Two-electron density-matrix bounds for PS₂⁻ with P–S1 at 3.4 Å, (10e, 8o)

The model geometry is C2v, with these bond lengths in Å: each P–S 1.99. Angle: S1–P–S2 116°. From there P–S1 is set to 3.4 Å, the pieces moving rigidly. H is the Coulomb Hamiltonian of 10 electrons in the 8 natural orbitals of a ¹A′ CASSCF/cc-pVDZ solution, with 19 inner orbitals (16 a′, 3 a″) kept full. This finite model is defined by its integrals in double precision, and its lower bounds say nothing about the continuum.

Orbitals (Cs labels; main atomic weights):
1 (a″): π(P–S2); S2 3p 73%, P 3p 26%
2 (a′): σ(P–S2); S2 3p 58%, P 3p 40%
3 (a′): in-plane π(P–S2); S2 3p 68%, P 3p 29%
4 (a′): σ(P–S1); S1 3p 82%, P 3p 9%
5 (a″): π(P–S1); S1 3p 60%, P 3p 31%
6 (a″): π*(P–S); P 3p 43%, S1 3p 41%
7 (a′): in-plane π*(P–S2); P 3p 59%, S2 3p 24%
8 (a′): σ*(P–S2); P 3p 45%, S2 3p 34%

The determinant Φ with occupations |22222000⟩ lies at −1135.6647 hartree. E is H's lowest singlet eigenvalue, in millihartree (mEh) from there, and −E will be called the correlation energy. How closely does each positivity condition bound E, and what does it forbid?

Energy bounds are rounded outwards (lower ones down, upper ones up). The gaps and percentages that follow come from the printed numbers, and are rounded down where marked ≥.

⟨H⟩ is linear in the one- and two-electron density matrices (the moments), so its minimum under conditions that every state obeys is a lower bound, here certified in interval arithmetic. The minimizing moments are called the optimum. With annihilators a, occupations n = a†a and their total N, ⟨B†B⟩ ≥ 0 for any linear combination B of monomials aa (D), a†a† (Q) or a†a (G). For aaa (T1) or a†aa (T2), the three-electron terms cancel in ⟨B†B + BB†⟩ ≥ 0. The moments are spin-invariant, and obey the sum rules ⟨X(N − 10)⟩ = ⟨XS_z⟩ = 0 for X = 1 or a†a. So the 10 electrons form 15 singlet and 30 triplet pairs, and the 6 holes 6 and 9. The 583 distinct moments fill blocks of these sizes.
operators | A′ | A″
D, Q, spin 0 | 21 | 15
D, Q, spin 1 | 13 | 15
G, spin 0 | 34 | 30
G, spin 1 | 34 | 30
T1, spin 1/2 | 85 | 83
T1, spin 3/2 | 25 | 31
T2, spin 1/2 | 260 | 252
T2, spin 3/2 | 110 | 114

H couples Φ by V = 128 mEh to a function with occupations |22220200⟩ that lies Δ = 43 above it, so those two alone reach about Δ/2 − √(V² + Δ²/4) = −108. Full CI (606 ¹A′ functions) gives a state Ψ with the leading weights |22222000⟩ 0.604, |22220200⟩ 0.271, |22211110⟩ 0.033, |22202020⟩ 0.0091, |22022020⟩ 0.0080, |22210210⟩ 0.0079 and occupations 1.970, 1.968, 1.940, 1.923, 1.364, 0.665, 0.137, 0.034. Another singlet lies only about 28 mEh higher, so an optimum may resemble a mixture of states more than Ψ. Ψ proves E ≤ −180.69 and is numerically exact, so a lower bound's gap to that is its own slack. Among cheaper upper bounds, CISD (73 functions) gives −150, CISDT (239 functions) gives −165.9 and CISDTQ (464 functions) gives −179.45.

In the ladder, Pauli caps each spin orbital at one electron. An eigenvalue is the least value of a condition's mean square over B with coefficients of norm 1, and the last column has those below −10⁻⁵ of the next two conditions, at each optimum.
conditions | E ≥ | gap | gap over −E | seconds | eigenvalues
D | −4994 | 4813.31 | 2664% | 0.2 | Q −4.0, G −20
D+Pauli | −4062 | 3881.31 | 2148% | 0.2 | Q −1.0, G −7.6
DQ | −630 | 449.31 | 249% | 0.2 | G −0.98, T1 −0.46
DG | −236.5 | 55.81 | 31% | 0.3 | Q −0.27, T1 −0.26
DQG | −204.1 | 23.41 | 13% | 0.3 | T1 −0.027, T2 −0.053
DQG+T1 | −200.8 | 20.11 | 11% | 0.8 | T2 −0.036
DQG+T2 | −191.43 | 10.74 | 5.9% | 5.4 | T1 −0.00025
DQG+T1+T2 | −191.42 | 10.73 | 5.9% | 5.9 | –

D alone lets orbital 2 [σ(P–S2)] hold 4.32 electrons, and Pauli closes 19% of the D gap.

The D+Pauli optimum violates Q, for example on orbital 2 [σ(P–S2)]. For B = a†₂↑a†₂↓, B†B = (1−n₂↑)(1−n₂↓) = 1 − n₂↑ − n₂↓ + n₂↑n₂↓ has the mean 0.006 in Ψ, but −0.744 in that optimum. In all, Q closes 88% of the D+Pauli gap. Imposing this inequality alone gives E ≥ −3973, or 2.6% of the gain from Q.

The DQ optimum violates G, for example on orbitals 5 [π(P–S1)], 6 [π*(P–S)] and 8 [σ*(P–S2)]. Take B₁ = a†₅↑a₈↓ and B₂ = a†₆↑a₈↓.
rounded mean of | Ψ | DQ
B₁†B₁ = (1−n₅↑)n₈↓ = n₈↓ − n₅↑n₈↓ | 0.005 | −0.012
B₂†B₂ = (1−n₆↑)n₈↓ = n₈↓ − n₆↑n₈↓ | 0.009 | −0.018
B₁†B₂ = −n₈↓a†₆↑a₅↑ | 0.001 | −0.141
The last column's −0.018 for B₂ is already impossible, and the cross term makes it worse. For B = B₁ + B₂, ⟨B†B⟩ = −0.012 − 0.018 − 2×0.141 = −0.312, against 0.016 in Ψ. In all, G closes 95% of the DQ gap. Imposing this 2×2 block alone gains next to nothing. All of G on these 3 orbitals gives E ≥ −627, or 0.7% of the gain from G.

The DG optimum violates Q, for example on orbitals 4 [σ(P–S1)], 5 [π(P–S1)] and 6 [π*(P–S)]. Take B₁ = a†₆↑a†₆↓, B₂ = a†₅↑a†₅↓ and B₃ = a†₄↑a†₄↓.
rounded mean of | Ψ | DG
B₁†B₁ = (1−n₆↑)(1−n₆↓) = 1 − n₆↑ − n₆↓ + n₆↑n₆↓ | 0.639 | 0.473
B₂†B₂ = (1−n₅↑)(1−n₅↓) = 1 − n₅↑ − n₅↓ + n₅↑n₅↓ | 0.293 | 0.209
B₃†B₃ = (1−n₄↑)(1−n₄↓) = 1 − n₄↑ − n₄↓ + n₄↑n₄↓ | 0.012 | 0.039
B₁†B₂ = a₆↓a₆↑a†₅↑a†₅↓ = a†₅↑a†₅↓a₆↓a₆↑ | −0.417 | −0.278
B₁†B₃ = a₆↓a₆↑a†₄↑a†₄↓ = a†₄↑a†₄↓a₆↓a₆↑ | −0.010 | −0.092
B₂†B₃ = a₅↓a₅↑a†₄↑a†₄↓ = a†₄↑a†₄↓a₅↓a₅↑ | 0.007 | −0.090
For B = B₁ + B₂ + B₃, the last column gives ⟨B†B⟩ = 0.473 + 0.209 + 0.039 − 2×0.278 − 2×0.092 − 2×0.090 = −0.199, against 0.104 in Ψ. In all, Q closes 58% of the DG gap. Imposing this 3×3 block alone gives E ≥ −235.9, or 1.9% of the gain from Q. All of Q on these 3 orbitals gives E ≥ −228.4, or 25% of that gain.

The DQG optimum violates T1, for example on orbitals 2 [σ(P–S2)], 3 [in-plane π(P–S2)] and 8 [σ*(P–S2)]. For B = a₈↑a₃↑a₂↑ (braces are anticommutators), {B†, B} = n₂↑n₃↑n₈↑ + (1−n₂↑)(1−n₃↑)(1−n₈↑) = 1 − n₂↑ − n₃↑ − n₈↑ + n₂↑n₃↑ + n₂↑n₈↑ + n₃↑n₈↑ has the mean 0.001 in Ψ, but −0.003 in that optimum. In all, T1 closes 14% of the DQG gap. Imposing this inequality alone gives E ≥ −203.9, or 6.1% of the gain from T1. All of T1 on these 3 orbitals gives E ≥ −203.8, or 9.1% of that gain.

The DQG optimum violates T2, for example on orbitals 4 [σ(P–S1)], 5 [π(P–S1)] and 7 [in-plane π*(P–S2)]. Take B₁ = a†₇↓a₇↑a₄↑ and B₂ = a†₅↓a₅↑a₄↑.
rounded mean of | Ψ | DQG
{B₁†, B₁} = n₄↑n₇↑(1−n₇↓) + (1−n₄↑)(1−n₇↑)n₇↓ = n₇↓ + n₄↑n₇↑ − n₄↑n₇↓ − n₇↑n₇↓ | 0.020 | 0.019
{B₂†, B₂} = n₄↑n₅↑(1−n₅↓) + (1−n₄↑)(1−n₅↑)n₅↓ | 0.012 | 0.004
{B₁†, B₂} = [n₄↑ + (1−n₄↑)]a†₅↓a†₇↑a₇↓a₅↑ = a†₅↓a†₇↑a₇↓a₅↑ | 0.004 | 0.021
In the last column the cross term's size exceeds the Cauchy–Schwarz limit √(0.019×0.004) = 0.009. For B = B₁ − B₂, ⟨B†B + BB†⟩ = 0.019 + 0.004 − 2×0.021 = −0.019, against 0.024 in Ψ. In all, T2 closes 54% of the DQG gap. Imposing this 2×2 block alone gains next to nothing. All of T2 on these 3 orbitals gives E ≥ −203.9, or 1.6% of the gain from T2.

The DQG+T1 optimum violates T2, for example on orbitals 4 [σ(P–S1)], 5 [π(P–S1)], 6 [π*(P–S)] and 7 [in-plane π*(P–S2)]. Take B₁ = a†₆↓a₅↑a₄↑, B₂ = a†₅↓a₆↑a₄↑, B₃ = a†₇↓a₇↑a₄↑ and B₄ = a†₅↓a₅↑a₄↑.
rounded mean of | Ψ | DQG+T1
{B₁†, B₁} = n₄↑n₅↑(1−n₆↓) + (1−n₄↑)(1−n₅↑)n₆↓ = n₆↓ + n₄↑n₅↑ − n₄↑n₆↓ − n₅↑n₆↓ | 0.6402 | 0.5954
{B₂†, B₂} = n₄↑(1−n₅↓)n₆↑ + (1−n₄↑)n₅↓(1−n₆↑) | 0.3040 | 0.2777
{B₃†, B₃} = n₄↑n₇↑(1−n₇↓) + (1−n₄↑)(1−n₇↑)n₇↓ | 0.0203 | 0.0218
{B₄†, B₄} = n₄↑n₅↑(1−n₅↓) + (1−n₄↑)(1−n₅↑)n₅↓ | 0.0125 | 0.0119
{B₁†, B₂} = −[n₄↑ + (1−n₄↑)]a†₅↑a†₅↓a₆↓a₆↑ = −a†₅↑a†₅↓a₆↓a₆↑ | 0.4168 | 0.3406
{B₁†, B₃} = [n₄↑ + (1−n₄↑)]a†₅↑a†₇↓a₇↑a₆↓ = a†₅↑a†₇↓a₇↑a₆↓ | −0.0004 | −0.0103
{B₁†, B₄} = −[n₄↑n₅↑ − (1−n₄↑)(1−n₅↑)]a†₅↓a₆↓ = (1 − n₄↑ − n₅↑)a†₅↓a₆↓ | 0.0472 | 0.0188
{B₂†, B₃} = [n₄↑ + (1−n₄↑)]a†₆↑a†₇↓a₇↑a₅↓ = a†₆↑a†₇↓a₇↑a₅↓ | −0.0004 | −0.0103
{B₂†, B₄} = [n₄↑(1−n₅↓) − (1−n₄↑)n₅↓]a†₆↑a₅↑ = (n₄↑ − n₅↓)a†₆↑a₅↑ | 0.0278 | −0.0150
{B₃†, B₄} = [n₄↑ + (1−n₄↑)]a†₅↓a†₇↑a₇↓a₅↑ = a†₅↓a†₇↑a₇↓a₅↑ | 0.0045 | 0.0156
For B = B₁ − B₂ + 3B₃ − 5B₄, the last column gives ⟨B†B + BB†⟩ = 0.5954 + 0.2777 + 9×0.0218 + 25×0.0119 − 2×0.3406 − 6×0.0103 − 10×0.0188 + 6×0.0103 − 10×0.0150 − 30×0.0156 = −0.1204, against 0.2768 in Ψ. In all, T2 closes 47% of the DQG+T1 gap. Imposing this 4×4 block alone gains next to nothing. All of T2 on these 4 orbitals gives E ≥ −200.57, or 2.5% of the gain from T2.

The optima's moments, here and above, are uncertified. In this selection, n with no arrow counts both spins, and S is an orbital's spin.
rounded mean of | Ψ | DQG+T1+T2 | DQG+T1 | DQG | DQ
n₁ | 1.970 | 1.949 | 1.953 | 1.955 | 1.711
n₂ | 1.968 | 1.966 | 1.965 | 1.962 | 1.717
n₃ | 1.940 | 1.946 | 1.938 | 1.933 | 1.713
n₄ | 1.923 | 1.623 | 1.697 | 1.690 | 1.320
n₅ | 1.364 | 1.451 | 1.429 | 1.435 | 1.330
n₆ | 0.665 | 0.618 | 0.629 | 0.647 | 1.043
n₇ | 0.137 | 0.413 | 0.348 | 0.336 | 0.880
n₈ | 0.034 | 0.035 | 0.040 | 0.043 | 0.286
a†₆↑a†₆↓a₅↓a₅↑ | −0.417 | −0.289 | −0.341 | −0.355 | −0.259
a†₇↑a†₇↓a₃↓a₃↑ | −0.111 | −0.073 | −0.101 | −0.108 | −0.064
a†₇↑a†₇↓a₄↓a₄↑ | −0.099 | −0.130 | −0.201 | −0.201 | −0.188
S₄·S₇ | −0.026 | −0.160 | −0.092 | −0.098 | −0.142
S₆·S₇ | −0.022 | −0.020 | −0.049 | −0.057 | 0.086

So −191.42 ≤ E ≤ −180.69. CISD provably holds at least 150/204.1 ≥ 73.4% of the correlation energy by DQG, and 150/191.42 ≥ 78.3% by DQG+T1+T2.